6 to 48 fermions held together by a Coulomb-plus-linear potential in two dimensions

N identical fermions move in the two-dimensional continuum at zero total momentum, with H = Σpᵢ²/2m + Σv(rᵢⱼ) over all pairs and v(r) = r − 0.5/r. Units are ħ = m = 1. They have four spin states. Bound the bottom E of the spectrum when these hold 2 + 2 + 1 + 1, 3 + 3 + 2 + 1, 7 + 5 + 4 + 2 or 15 + 15 + 12 + 6 particles.

Bounds are rounded outwards (lower ones down, upper ones up), with each boson energy in the summary rounded up. Gaps come from the printed numbers.

Pairs. At zero total momentum H is the sum over pairs of ap² + v with a = 2/N (Hall–Post), so an even pair is above that operator's lowest even level, and an odd pair above its lowest odd one. Even pairs outnumber odd ones by at most Σ(column − row) over the Young diagram whose columns are the spin populations.
Stars. H is also half the sum, over each choice of a central particle, of the others moving independently around it in ap² + v with a = 1/(N − 1) (Lévy-Leblond). They must fill its levels by Pauli's rule. Let Fₙ be the sum of the lowest n states; labels such as 1p count the levels within a partial wave. A spin state with n particles then contributes [(N − n)Fₙ + nFₙ₋₁]/2.
Upper bounds come from determinants of oscillator orbitals, the lowest being exp(−r²/2s), filled in the order x, y, xx, xy, …. With Q quanta, their internal kinetic energy is (Q + (N − 1))/2s, and their potential energy is a sum of Talmi integrals Iₖ, the means of v in the densities r²ᵏ exp(−r²/2s). As v is concave in r², any tangent α + λr² lies above it, and that solvable problem bounds E from the same side (envelope theory).

N = 2 + 2 + 1 + 1. At a = 1/3 the even and odd levels are at least −0.192 and 1.507. The diagram gives 5, so at least 5 of the 15 pairs are odd, and E ≥ 10 × (−0.192) + 5 × 1.507 ≥ 5.61. At a = 1/5 the lowest states are at or above −0.884 (1s) and 1.088 (1p ×2), so E ≥ 4 F₂ + 7 F₁ = 4 × 0.204 + 7 × (−0.884) ≥ −5.38. The determinant has Q = 2 and ⟨H⟩ = 3.5/s + (39/4)I₀ + (9/2)I₁ + (3/4)I₂. At s = 0.264, I₀, I₁, … ≈ −0.5757, 0.3561, 0.7501, so ⟨H⟩ ≈ 13.26 − 3.45 and E ≤ 9.81. The tangent at r = 0.942 has α ≈ −0.3252 and λ ≈ 0.8299, so E ≤ 15α + 7√(12λ) ≤ 17.22.

N = 3 + 3 + 2 + 1. At a = 2/9 the even and odd levels are at least −0.724 and 1.172. The diagram gives 3, so on average at least 16.5 of the 36 pairs are odd, and E ≥ 19.5 × (−0.724) + 16.5 × 1.172 ≥ 5.22. At a = 1/8 the lowest states are at or above −1.760 (1s) and 0.716 (1p ×2), so E ≥ 6 F₃ + 6.5 F₂ + 5 F₁ = 6 × (−0.328) + 6.5 × (−1.044) + 5 × (−1.760) ≥ −17.56. The determinant has Q = 5 and ⟨H⟩ = 6.5/s + (35/2)I₀ + (29/2)I₁ + 4I₂. At s = 0.207, I₀, I₁, … ≈ −0.80713, 0.16666, 0.55266, so ⟨H⟩ ≈ 31.401 − 9.498 and E ≤ 21.91. The tangent at r = 0.898 has α ≈ −0.386189 and λ ≈ 0.902025, so E ≤ 36α + 13√(18λ) ≤ 38.49.

N = 7 + 5 + 4 + 2. At a = 1/9 the even and odd levels are at least −2.035 and 0.623. The diagram gives −19, so at least 86 of the 153 pairs are odd, and E ≥ 67 × (−2.035) + 86 × 0.623 ≥ −82.8. At a = 1/17 the lowest states are at or above −4.134 (1s), 0.094 (1p ×2), 0.204 (2s), 0.851 (1d ×2) and 1.056 (2p ×2), so E ≥ 5.5 F₇ + 3.5 F₆ + 6.5 F₅ + 9.5 F₄ + 2 F₃ + 8 F₂ + F₁ = 5.5 × (−0.984) + 3.5 × (−2.040) + 6.5 × (−2.891) + 9.5 × (−3.742) + 2 × (−3.946) + 8 × (−4.040) + 1 × (−4.134) ≥ −111.3. The determinant has Q = 22 and ⟨H⟩ = 19.5/s + (3127/64)I₀ + (2193/32)I₁ − (359/32)I₂ + (377/8)I₃ − (769/64)I₄ + (375/32)I₅. At s = 0.147, I₀, I₁, … ≈ −1.154, −0.09643, 0.2881, 0.5404, 0.7356, 0.8986, so ⟨H⟩ ≈ 132.7 − 39.1 and E ≤ 93.6. The tangent at r = 0.896 has α ≈ −0.3891 and λ ≈ 0.9056, so E ≤ 153α + 39√(36λ) ≤ 163.2.

N = 15 + 15 + 12 + 6. At a = 1/24 the even and odd levels are at least −5.918 and −0.233. The diagram gives −234, so at least 681 of the 1128 pairs are odd, and E ≥ 447 × (−5.918) + 681 × (−0.233) ≥ −2805. At a = 1/47 the lowest states are at or above −11.708 (1s), −1.063 (1p ×2), −1.021 (2s), 0.052 (1d ×2), 0.158 (2p ×2), 0.200 (3s), 0.562 (1f ×2), 0.692 (2d ×2) and 0.792 (3p ×2), so E ≥ 33 F₁₅ + 15 F₁₄ + 18 F₁₂ + 6 F₁₁ + 21 F₆ + 3 F₅ = 33 × (−10.143) + 15 × (−10.935) + 18 × (−12.419) + 6 × (−13.111) + 21 × (−14.751) + 3 × (−14.803) ≥ −1156. The determinant has Q = 116 and ⟨H⟩ = 81.5/s + ⟨V⟩. At s = 0.0822, ⟨H⟩ ≈ 991.5 − 444.9 and E ≤ 547. The tangent at r = 0.835 has α ≈ −0.4807 and λ ≈ 1.028, so E ≤ 1128α + 163√(96λ) ≤ 1078.

Summary. The first bound puts every pair in the even level. The gap is between the best lower bound and the upper one, relative to the trial state's kinetic energy.
N | no Pauli rule | parity | stars | upper bound | gap
2 + 2 + 1 + 1 | −2.88 | 5.61 | −5.38 | 9.81 | 32% (parity)
3 + 3 + 2 + 1 | −26.07 | 5.22 | −17.56 | 21.91 | 53% (parity)
7 + 5 + 4 + 2 | −311.4 | −82.8 | −111.3 | 93.6 | 133% (parity)
15 + 15 + 12 + 6 | −6676 | −2805 | −1156 | 547 | 172% (stars)
Subtracting the energy of a Gaussian state of as many bosons proves that antisymmetry costs at least 5.61 + 0.35 = 5.96 for N = 6, 5.22 + 17.21 = 22.43 for N = 9, −82.8 + 237.3 = 154.5 for N = 18 and −1156 + 5221 = 4065 for N = 48.